The best order of 6 unequal ions in a linear harmonic trap

6 classical particles move on the x axis: 4 of kind A (charge q = 1, trap energy 0.5x²), 1 of kind B (charge q = 2, trap energy x² + 0.2x) and 1 of kind C (charge q = 3, trap energy 1.5x² − 0.3x). A pair at distance r adds qq′/r. Find the order in the ground state, and enclose its energy E₀.

Bounds, including the cost of other orders, are rounded outwards (lower ones down, upper ones up), and the closest rival's energy down and its slack up. Percentages come from the printed bounds.

In a fixed order each pair energy is convex in x′ − x, so it lies above its tangent at trial positions, a constant force qq′/r². The particles then decouple. With G the net force on one from the others and the linear term, minimizing kx²/2 − Gx, where k = q, gives E ≥ E_trial − Σ (kx − G)²/(2k) for that whole order. Take ABACAA at −2.45, −1.39, −0.48, 0.56, 1.64, 2.49. For each later particle, a row gives the distance, the pair energy and the force on that particle.
A₁ | 1.06, 1.8868, 1.78 | 1.97, 0.5076, 0.258 | 3.01, 0.9967, 0.331 | 4.09, 0.2445, 0.06 | 4.94, 0.2024, 0.041
B₂ | 0.91, 2.1978, 2.415 | 1.95, 3.0769, 1.578 | 3.03, 0.6601, 0.218 | 3.88, 0.5155, 0.133
A₃ | 1.04, 2.8846, 2.774 | 2.12, 0.4717, 0.222 | 2.97, 0.3367, 0.113
C₄ | 1.08, 2.7778, 2.572 | 1.93, 1.5544, 0.805
A₅ | 0.85, 1.1765, 1.384
particle | G | kx | slack
A₁ | −2.47 | −2.45 | 0.00020
B₂ | −2.764 | −2.78 | 6.4×10⁻⁵
A₃ | −0.436 | −0.48 | 0.00097
C₄ | 1.606 | 1.68 | 0.00091
A₅ | 1.688 | 1.64 | 0.0012
A₆ | 2.476 | 2.49 | 9.8×10⁻⁵
The rows' pair energies sum to 3.838 + 6.4503 + 3.693 + 4.3322 + 1.1765, and the trap adds 9.5178. The minimum for ABACAA is therefore in [29.0043, 29.0078].

trial for ABACAA | lower | upper | gap/E₀
equal spacing 1 from −2.4, matched to the equilibrium | 28.0 | 29.2 | 4.1%
equilibrium rounded to 0.1 | 28.53 | 29.06 | 1.8%
equilibrium rounded to 0.01 | 29.0043 | 29.0078 | 0.012%
equilibrium rounded to 0.001 | 29.007402 | 29.007443 | 0.00014%

The closest rival, AABCAA, taken at −2.5, −1.66, −0.74, 0.54, 1.63, 2.48, has the unbalanced forces 0.014, −0.056, 0.078, −0.036, 0.018, −0.007, so it can't go below its energy less its slack, 29.0487 − 0.0036 = 29.0451. Certifying all 30 orders at their equilibria, in interval arithmetic, took 0.04 s. The table has the lowest 14 and the highest two.
rank | order | spacings | E, at least
1 | ABACAA | 1.06, 0.91, 1.03, 1.09, 0.85 | 29.007439
2 | AABCAA | 0.84, 0.93, 1.28, 1.09, 0.85 | 29.0484
3 | AABACA | 0.83, 0.91, 0.88, 1.04, 1.26 | 29.0947
4 | ABAACA | 1.06, 0.88, 0.67, 1.02, 1.25 | 29.108
5 | BAACAA | 0.96, 0.69, 1.01, 1.08, 0.84 | 29.155
6 | ABCAAA | 1.08, 1.32, 1.02, 0.72, 0.82 | 29.168
7 | AAABCA | 0.82, 0.71, 0.86, 1.28, 1.26 | 29.225
8 | BACAAA | 0.99, 1.06, 1.01, 0.72, 0.82 | 29.263
9 | BAAACA | 0.94, 0.67, 0.66, 1.01, 1.25 | 29.275
10 | AABAAC | 0.82, 0.90, 0.85, 0.67, 1.06 | 29.474
11 | ABAAAC | 1.05, 0.87, 0.65, 0.66, 1.05 | 29.507
12 | AAABAC | 0.81, 0.70, 0.85, 0.87, 1.08 | 29.550
13 | BCAAAA | 1.42, 0.99, 0.66, 0.70, 0.81 | 29.614
14 | AACBAA | 0.85, 1.11, 1.22, 0.93, 0.84 | 29.650
29 | CAAABA | 1.01, 0.64, 0.63, 0.84, 1.06 | 31.12
30 | CAAAAB | 1.01, 0.64, 0.62, 0.64, 0.90 | 31.58
The first equilibrium's energy is at most 29.007440. So 29.007439 ≤ E₀ ≤ 29.007440, and the ground state is ABACAA. Any other order costs at least 0.040 more, about 0.14% of E₀.